First stop band for sound in a laminate of five layers

Longitudinal waves cross an infinite laminate of period 1, obeying −(p u′)′ = λ w u with λ = (2πν)². Its layers have thicknesses d = 0.1, 0.55, 0.05, 0.15 and 0.15, moduli p = 10, 10, 10, 5 and 10, and densities w = 1, 5, 3, 1 and 5. Bound the frequencies ν₁ and ν₂ at the edges of the first gap.

Bounds are rounded outwards (lower ones down, upper ones up). Percentages come from the printed numbers, and those after “at least” are rounded down.

The edges are the two lowest antiperiodic eigenvalues λⱼ = 1/xⱼ, and by Hadamard's theorem the period's transfer matrix has (2 + tr T)/4 = Π(1 − λxⱼ). A layer with r = d/p, m = wd and φ² = λrm multiplies (u, pu′) by [[cos φ, r sin φ/φ], [−λm sin φ/φ, cos φ]]. The running product T is a power series with exact rational coefficients, shown here cut short and rounded:

through layer | r | m | T₁₁ | T₁₂ | T₂₁ | T₂₂
1 | 0.01 | 0.1 | 1 − 0.0005λ + 4.1667×10⁻⁸λ² | 0.01 − 1.6667×10⁻⁶λ | −0.1λ + 1.6667×10⁻⁵λ² | 1 − 0.0005λ + 4.1667×10⁻⁸λ²
2 | 0.055 | 2.75 | 1 − 0.081625λ + 0.0011306λ² | 0.065 − 0.0021719λ | −2.85λ + 0.078277λ² | 1 − 0.103625λ + 0.0016889λ²
3 | 0.005 | 0.15 | 1 − 0.09625λ + 0.0015544λ² | 0.07 − 0.002715λ | −3λ + 0.091608λ² | 1 − 0.11375λ + 0.0020547λ²
4 | 0.03 | 0.15 | 1 − 0.1885λ + 0.0045876λ² | 0.1 − 0.0063075λ | −3.15λ + 0.11291λ² | 1 − 0.1265λ + 0.0027266λ²
5 | 0.015 | 0.75 | 1 − 0.241375λ + 0.0074354λ² | 0.115 − 0.0087956λ | −3.9λ + 0.27341λ² | 1 − 0.207125λ + 0.0083147λ²

The full, unrounded product has
(2 + tr T)/4 ≈ 1 − 0.112125 λ + 0.003937525 λ² − 5.386615×10⁻⁵ λ³ + 3.861616×10⁻⁷ λ⁴ − 1.697490×10⁻⁹ λ⁵ + …

The xⱼ are the Green's operator's eigenvalues, all positive, and Newton's identities give its traces sₙ = Σ xⱼⁿ:
s₁ = Σr Σm/4 = 0.115×3.9/4 = 0.112125
s₂ ≈ 0.112125 s₁ − 0.003937525 × 2 ≈ 0.004696966
s₃ ≈ 0.112125 s₂ − 0.003937525 s₁ + 5.386615×10⁻⁵ × 3 ≈ 0.0002467508
s₄ ≈ 0.112125 s₃ − 0.003937525 s₂ + 5.386615×10⁻⁵ s₁ − 3.861616×10⁻⁷ × 4 ≈ 1.366761×10⁻⁵
s₅ ≈ 0.112125 s₄ − 0.003937525 s₃ + 5.386615×10⁻⁵ s₂ − 3.861616×10⁻⁷ s₁ + 1.697490×10⁻⁹ × 5 ≈ 7.790899×10⁻⁷

Since x₁ ≤ s₁, ν₁ ≥ 0.475 (Lyapunov, Krein). The ratio sₙ/sₙ₋₁ bounds x₁ from below, being a weighted mean of the xⱼ. Likewise the roots of (s₃ − xs₂)(s₅ − xs₄) = (s₄ − xs₃)² are Ritz values, and bound x₁ and x₂ from below. From these s₂ to s₅, x² − 0.0866572x + 0.00164258 ≈ 0, so x₁ ≥ 0.058651 and x₂ ≥ 0.0280. Each leaves less of s₅ for the other: x₁⁵ + x₂⁵ ≤ s₅, with x₂ ≤ x₁, gives x₁ ≤ 0.059756 and x₂ ≤ 0.0386. The exact traces confirm all four. Without rounding, in terms of ν = 1/(2π√x), and ending at other traces, against a true gap of about 0.2179 (uncertified, from the roots of 2 + tr T):

last trace | ν₁ | ν₂ | share of the gap proved
1 | ≥ 0.475 | ≥ 0.672 | none
2 | [0.607, 0.778] | ≥ 0.722 | none
3 | [0.635, 0.695] | ≥ 0.736 | 18.8%
4 | [0.645, 0.672] | [0.758, 1.552] | 39.5%
5 | [0.6510, 0.6572] | [0.810, 0.952] | 70.1%
6 | [0.65292, 0.65362] | [0.854, 0.883] | 92.0%
7 | [0.653160, 0.653227] | [0.8680, 0.8730] | 98.6%
8 | [0.6531832, 0.6531897] | [0.87056, 0.87141] | 99.8%
9 | [0.6531854, 0.6531861] | [0.87099, 0.87114] | 99.96%

Nine traces take 18 ms and forbid 0.6531861 < ν < 0.87099, a band 29% as wide as its central frequency. By their upper bounds, the two edges supply at least 52% and 29% of s₁, and 84% and 15% of s₃. The travel time is Σ√(rm) ≈ 0.0316 + 0.389 + 0.0274 + 0.0671 + 0.106, so Bragg's condition gives ν ≈ 0.805, inside the gap.